Bounds from closed walks for the Hubbard model on a chain with four-rings and three sites per cell at n = 1

Spin-½ electrons move on an infinite one-dimensional lattice with sites A, B and C in each cell. Each cell's bonds, with the far end's cell offset in brackets, are of three types:
  α: A–B, A–B(1), with t = 1
  β: A–C(1), C–A(1), with t = 1
  γ: A–C, with t = 0.5
Coordination numbers are 5 for A, 2 for B, and 3 for C.

  H = −Σ_bonds t T_ij + Σ_sites U d_i,

with T_ij = Σ_σ (c†_iσ c_jσ + h.c.), n_i = n_i↑ + n_i↓ and d_i = n_i↑ n_i↓. Here U = 12. There is n = 1 electron per site, and e is the ground-state energy per site. What do closed walks prove about e and ⟨d⟩?

Bounds are rounded outwards (lower ones down, upper ones up). Gaps come from the printed bounds, as does the percentage after “at least”, which is rounded down.

The Langer–Mattis bound. The lattice is bipartite, with A on one side and B and C on the other, so averaging over particle–hole conjugation makes every ⟨n_iσ⟩ = ½. Then b_iσ = (2n_i,−σ − 1)c_iσ has {b, b†} = 1 and ⟨{c, b†}⟩ = 0, so c and b obey Pauli's principle as two orbitals would. Since d = (c†b + b†c)/4 + n_σ/2, H is quadratic in them apart from U/4 per site, and a level ε of the hopping matrix gives the block [[ε, 1.5], [1.5, 0]] for each spin. Filling the negative levels gives
  e ≥ 3 − avg √(ε² + 9),
where avg is the mean over that matrix's spectrum. The Fermi sea in a staggered magnetic field ±Δ has ⟨d_i⟩ = ¼ − m_i², m_i being its staggered shift of ⟨n_i↑⟩. With |U|m² ≥ 2Δm − Δ²/|U|,
  e ≤ 3 + Δ²/12 − avg √(ε² + Δ²).

At wave number k the levels solve ε³ − (4.25 + 4 cos k + 2 cos 2k)ε = 0. Let w count the walks of j steps to each site, weighted by the product of their t. Then Σw², averaged over the start, is M_2j = avg ε^2j.
  From A, by j:
    1: 1 on C(−1), B, B(1), C(1); 0.5 on C. Σw² = 4.25.
    2: 4.25 on A; 2 on A(−1), A(1); 1 on A(−2), A(2). Σw² = 28.0625.
    3: 6.25 on C(−1), B, B(1), C(1); 6.125 on C; 3 on B(−1), B(2); 2.5 on C(−2), C(2); 1 on C(−3), B(−2), B(3), C(3). Σw² ≈ 228.27.
    4: 28.0625 on A; 21 on A(−1), A(1); 12.5 on A(−2), A(2); 4 on A(−3), A(3); 1 on A(−4), A(4). Σw² ≈ 2016.0.
  From B, by j:
    1: 1 on A(−1), A. Σw² = 2.
    2: 2 on B; 1.5 on C(−1), C; 1 on C(−2), B(−1), B(1), C(1). Σw² = 12.5.
    3: 6.25 on A(−1), A; 3 on A(−2), A(1); 1 on A(−3), A(2). Σw² = 98.125.
    4: 12.5 on B; 12.375 on C(−1), C; 9.25 on B(−1), B(1); 8.75 on C(−2), C(1); 4 on B(−2), B(2); 3.5 on C(−3), C(2); 1 on C(−4), B(−3), B(3), C(3). Σw² = 847.28125.
    5: 49.0625 on A(−1), A; 33.5 on A(−2), A(1); 16.5 on A(−3), A(2); 5 on A(−4), A(3); 1 on A(−5), A(4). Σw² ≈ 7655.3.
  From C, by j:
    1: 1 on A(−1), A(1); 0.5 on A. Σw² = 2.25.
    2: 2.25 on C; 1.5 on B, B(1); 1 on C(−2), B(−1), C(−1), C(1), B(2), C(2). Σw² = 15.5625.
    3: 6.25 on A(−1), A(1); 6.125 on A; 2.5 on A(−2), A(2); 1 on A(−3), A(3). Σw² ≈ 130.14.
    4: 15.5625 on C; 12.375 on B, B(1); 11.75 on C(−1), C(1); 8.75 on B(−1), B(2); 8.5 on C(−2), C(2); 3.5 on B(−2), B(3); 3 on C(−3), C(3); 1 on C(−4), B(−3), B(4), C(4). Σw² ≈ 1168.7.
Carried on to j = 6, this gives M_2 = (4.25 + 2 + 2.25)/3 = 17/6, M_4 = (28.0625 + 12.5 + 15.5625)/3 = 449/24, M_6 = 14609/96, M_8 ≈ 1344.0, M_10 ≈ 12324 and M_12 ≈ 115430. Numbers marked ≈ are rounded from exact fractions, which the later steps use.

In x = ε², the square root has negative even derivatives and positive odd ones. So Gauss's quadrature overestimates its mean, and Radau's, with an extra node at x = 0, underestimates it.
  One Gauss node, at M_2: e ≥ 3 − √(17/6 + 9) ≥ −0.4400.
  One Radau node, at M_4/M_2 = 449/68 with weight M_2²/M_4 = 578/1347, and Δ = 5.8: 3 + 841/300 − (769/1347) × 5.8 − (578/1347)√(449/68 + 33.64) gives e ≤ −0.2299.
More nodes are zeros of the orthogonal polynomials P_(j+1) = εP_j − a_j P_(j−1), with a_j = 17/6, 769/204, 35064/13073, ≈2.5551, ≈1.8358, ≈4.2018. An equation with ≈ has rounded coefficients, and the nodes solve the exact one. Each sum is of weight × square root, and its bound is certified from unrounded values.
  Gauss, to M_6: 3076x² − 28561x + 23376 = 0 at 0.90707 and 8.37804; 0.74217 × 3.14755 + 0.25783 × 4.16870 ≈ 3.41083, so e ≥ −0.4109.
  Radau, to M_8, Δ = 5.8: 23376x² − 276776x + 572021 = 0 at 2.66786 and 9.17232; 0.39360 × 5.80000 + 0.41952 × 6.02560 + 0.18688 × 6.54311 ≈ 6.03352, so e ≤ −0.2301.
  Gauss, to M_10: x³ − 13.676x² + 41.516x − 13.951 ≈ 0 at 0.38301, 3.86240 and 9.43055; 0.55494 × 3.06317 + 0.28310 × 3.58642 + 0.16196 × 4.29308 ≈ 3.41050, so e ≥ −0.4105.
  Radau, to M_12, Δ = 5.8: x³ − 17.878x² + 91.266x − 116.77 ≈ 0 at 1.93094, 6.21226 and 9.73458; 0.34658 × 5.80000 + 0.39032 × 5.96414 + 0.13671 × 6.31286 + 0.12639 × 6.58594 ≈ 6.03352, so e ≤ −0.2301.
Walks of 16, 24 or 32 steps give −0.4105 ≤ e ≤ −0.2301, in <0.1 s. By Radau's rule the lower formula is at most −0.4104.

Anderson's bound instead spreads one cell of H − μN over equivalent terms of an operator h on the sites A0 A1 B1 C1 A2 B2, numbered from 1, and takes its lowest level over all particle numbers. Sites are named by position, so B1 is site B of cell 1. The best weights, at μ = 6, round to
  h = −1.22(T_13 + T_56)/2 − 0.78(T_23 + T_26)/2 − 2(T_14 + T_45)/2 − 0.5 T_24 + 10.92(d_1 + d_5)/2 + 1.08 d_2 + 12(d_3 + d_6)/2 + 12 d_4 − 5.46(n_1 + n_5)/2 − 0.54 n_2 − 6(n_3 + n_6)/2 − 6 n_4.
With 0, 1, 2, … electrons the lowest levels are about 0.00, −6.58, −10.44, −13.76, −16.43, −18.62, −19.264, −18.62, −16.43, −13.76, −10.44, −6.58, 0.00. The proved minimum gives e ≥ [−19.2645 + 6 × 3]/3 = −0.4215.
Below, U varies, and the best bounds' gap is relative to |upper bound|.
U | Langer–Mattis | cluster | upper bound | gap
3 | −0.8884 | −1.0849 | −0.7130 | 25%
6 | −0.6533 | −0.7343 | −0.4308 | 52%
12 | −0.4105 | −0.4215 | −0.2301 | 78%
24 | −0.2264 | −0.2209 | −0.1172 | 88%
48 | −0.1168 | −0.1120 | −0.0588 | 90%
The cluster is better at U = 24 and 48. At large U the two formulas tend to −(17/3)/|U| and −(17/6)/|U|.

At U = 12, a matrix-product state of bond dimension 100 improves the upper bound to −0.2715, so at least 22% of the gap between the two 32-step bounds lies on the upper side. Thus −0.4105 ≤ e ≤ −0.2715. The lower bound comes from walks of 32 steps, by a separate certificate that is not shown. Since e is concave in U with slope ⟨d⟩, the chord to U = 48 gives ⟨d⟩ ≥ (−0.1120 + 0.2715)/36 ≥ 0.004, and that to U = 6 gives ⟨d⟩ ≤ (−0.2715 + 0.6533)/6 ≤ 0.064. Uncertified, the lower formula's slope is 0.027, and the best trial state has 0.021.